Do 5fπ and 5gδ cross in KF²⁷⁺?

An electron in ℝ³ has H = −½Δ − 19/r_A − 9/r_B in atomic units, with A and B fixed R apart. In ξ = (r_A+r_B)/R and η = (r_B−r_A)/R, the level 5fπ has axial angular momentum m = 1, one node in ξ and 2 nodes in η, and 5gδ has m = 2, no node in ξ and 2 nodes in η (the names are those of the united atom). Are their energies E(R) ever equal?

Bounds are rounded outwards (lower ones down, upper ones up). The column "apart by at least" and the percentage come from the printed bounds.

5fπ starts from charge 28's 5f as −392/25 − 5.107R². 3pπ, 4dπ and 5fπ never cross, so at large R they end at −361/18 (n = 3 on A), −361/32 (n = 4 on A) and −361/50 (n = 5 on A), 5fπ with parabolic numbers n₁ = 1, n₂ = 2. There it is about −361/50 − 9/R − 135/(38R²).
5gδ starts from charge 28's 5g as −392/25 − 1.238R². 3dδ, 4fδ and 5gδ never cross, so at large R they end at −361/18 (n = 3 on A), −361/32 (n = 4 on A) and −361/50 (n = 5 on A), 5gδ with parabolic numbers n₁ = 0, n₂ = 2. There it is about −361/50 − 9/R − 135/(19R²).
These series put 5fπ lower at small R and 5gδ lower at large R.

With E = −2p²/R², 2r_Ar_B(H−E) is the sum of X = −∂(ξ²−1)∂ + m²/(ξ²−1) + p²(ξ²−1) − 28Rξ on ξ > 1 and Y = −∂(1−η²)∂ + m²/(1−η²) + p²(1−η²) − 10Rη on |η| < 1. 5fπ pairs X's second eigenvalue α with Y's third β, and 5gδ the lowest with the third. As α + β grows with p and vanishes at the level, a level is above a trial energy exactly when its α + β > 0 there. On Laguerre and Legendre series, X and Y are diagonal plus a sum of squares. Dropping the squares beyond a cut gives exact floors under α and β, and zeroing the coefficients beyond it gives ceilings.
At R = 0.8 and p = 2.28, 5fπ has α ≤ −15.6 and β ≤ 15.4, so α + β ≤ −0.2; 5gδ has α ≥ −23.0 and β ≥ 23.3, so α + β ≥ 0.3. So 5fπ < −2(2.28/0.8)² < 5gδ.
At R = 1.3 and p = 3.6, 5fπ has α ≥ −20.1 and β ≥ 20.7, so α + β ≥ 0.6; 5gδ has α ≤ −28.8 and β ≤ 28.5, so α + β ≤ −0.3. So 5gδ < −2(3.6/1.3)² < 5fπ.
Hence they cross between 0.8 and 1.3. At 1.3, cuts at N Laguerre and L Legendre terms give:
N | L | 5gδ | 5fπ | apart by at least | time
3 | 4 | [−17.2, −15.0] | [−17.4, −14.4] | overlap | 6 ms
3 | 6 | [−15.80, −15.49] | [−15.40, −14.93] | 0.09 | 7 ms
4 | 8 | [−15.511, −15.508] | [−15.021, −15.016] | 0.487 | 6 ms

Bisecting [0.8, 1.3], with cuts that enclose each level to 1/30 of their difference before rounding:
R | 5fπ | 5gδ | lower | N, L (each the larger of the two levels')
1 | [−15.994, −15.992] | [−15.933, −15.932] | 5fπ | 4, 8
1.2 | [−15.37, −15.36] | [−15.69, −15.68] | 5gδ | 4, 8
1.1 | [−15.70, −15.68] | [−15.83, −15.82] | 5gδ | 4, 8
1.05 | [−15.846, −15.844] | [−15.884, −15.883] | 5gδ | 4, 9
1.02 | [−15.936, −15.934] | [−15.915, −15.913] | 5fπ | 5, 8
1.04 | [−15.876, −15.875] | [−15.895, −15.893] | 5gδ | 5, 9
1.03 | [−15.9053, −15.9052] | [−15.9041, −15.9040] | 5fπ | 5, 9
1.035 | [−15.8904, −15.8903] | [−15.8994, −15.8990] | 5gδ | 5, 9
1.032 | [−15.8994, −15.8992] | [−15.9021, −15.9020] | 5gδ | 5, 9
A crossing lies in [1.03, 1.032], a range of 0.19%. The product RE falls as R grows, by the virial theorem, so the energy there is between 1.032×(−15.9)/1.03 ≥ −15.931 and 1.03×(−15.905)/1.032 ≤ −15.874, using long cuts for 5fπ's floor at 1.032 and its ceiling at 1.03.

There, uncertified, 5fπ has kinetic energy 12.8, ⟨ξ⟩ = 1.79 and ⟨η⟩ = −0.21 in its eigenfunctions of X and Y, and 5gδ has 14.9, 1.84 and −0.08, so the slopes differ by 2.1/1.03 ≈ 2.0.

Since RE falls, on a stretch [x, y] the difference 5fπ − 5gδ is at least (y × 5fπ's floor at y − x × 5gδ's ceiling at x)/y:
on [2.17, 2.5], (2.17×13.2 − 2.5×11.4)/2.5 ≥ 0.0576;
on [1.91, 2.17], (1.91×14 − 2.17×12.2)/2.17 ≥ 0.122;
on [1.72, 1.91], (1.72×14.5 − 1.91×13)/1.91 ≥ 0.0575;
on [1.59, 1.72], (1.59×14.86 − 1.72×13.55)/1.72 ≥ 0.186;
on [1.49, 1.59], (1.49×15.1 − 1.59×14)/1.59 ≥ 0.150;
on [1.412, 1.49], (1.412×15.28 − 1.49×14.35)/1.49 ≥ 0.130;
on [1.351, 1.412], (1.351×15.4 − 1.412×14.63)/1.412 ≥ 0.104;
on [1.3, 1.303], (1.3×15.5 − 1.303×15.01)/1.303 ≥ 0.454.
With one more such stretch, not shown, that excludes a crossing from 1.3 to 2.5.